Relaxation rate of a birth–death process with mate-limited reproduction

A count n = 0, 1, 2, … rises by one at rate b(n) = 16(n + 1)/(n + 5) + 0.25n²/(n + 5) (saturable gain + mate-limited reproduction) and falls by one at rate d(n) = 6n (decay). Bound the generator's gap Δ, with no cut-off on n.

Bounds are rounded outwards (lower ones down, upper ones up), and the constant B in Hardy's inequality is rounded up. Percentages come from the printed bounds.

For any observable f, the differences f(n+1) − f(n) decay under a tridiagonal matrix whose row n is −d(n), a(n) = b(n) + d(n+1), −b(n+1). Constants drop out, so its lowest level is Δ. A positive trial vector with successive ratios v(n) gives Chen's Barta-type bound Δ ≥ inf κ(n), κ = a(n) − d(n)/v(n−1) − b(n+1)v(n).
With v = 1, κ = (23n² + 253n + 459)/[4(n + 5)(n + 6)], and runs 3.825, 4.375, 151/32, 475/96, 5.11, 5.225, …. Its least value is at n = 0, so Δ ≥ 153/40.

From π(n+1)/π(n) = b(n)/d(n+1), the equilibrium π runs 0.523, 0.279, 0.125, 0.049, 0.017, 0.0052, …, with median 0. Hardy's inequality gives Δ ≥ 1/(4B), where B is the largest product of a tail's probability and the resistance Σ1/(πb) between it and the median. From the unrounded π, the largest is 0.477 × 0.597 for n ≥ 1. So Δ ≥ 1/(4 × 0.285) ≥ 0.877.

To force κ ≥ x, take p(n) = b(n+1)v(n) from the pivots p(n) = a(n) − x − b(n)d(n)/p(n−1):
n | b | d | a | p at x = 4.2, rounded down | at 4.4, up
0 | 3.2 | 0 | 9.2 | 5 | 4.8
1 | 5.375 | 6 | 17.375 | 6.72 | 6.26
2 | 7 | 12 | 25 | 8.3 | 7.19
3 | 8.28125 | 18 | 32.28125 | – | 7.15
4 | 28/3 | 24 | 118/3 | – | 3.61
5 | 10.225 | 30 | 46.225 | – | −43.1
As p(2) ≥ b(3), continue with v = 1. Then κ(3 + j) − 4.2 ≥ (31j² + 527j + 1077)/[20(j + 8)(j + 9)] ≥ 0, so Δ ≥ 4.2. The pivot −43.1 shows that a finite block has a level at or below 4.4, so Δ ≤ 4.4.

The same two tests, with x optimized:
pivots kept | tail v | Δ ≥ | Δ ≤ | width over the best upper bound | seconds
2 | 1 | 4.07 | 6.30 | 52% | 0.1
3 | 1 | 4.205 | 5.16 | 22% | 0.1
5 | 1 | 4.283 | 4.44 | 3.7% | 0.1
7 | 1 | 4.29324 | 4.310 | 0.39% | 0.1
9 | 1 | 4.29400 | 4.2953 | 0.030% | 0.1
10 | 1 | 4.29404 | 4.29434 | 0.0070% | 0.1
12 | 1 | 4.29405 | 4.29407 | <0.001% | 0.09

So 4.29405 ≤ Δ ≤ 4.29407, a width of under 0.001% of the upper bound. Hardy reaches 20% of that bound, and v = 1 reaches 89%. The test function n has ⟨b⟩/Var n ≈ 4.68/1.09, about 1.00 times that bound (uncertified).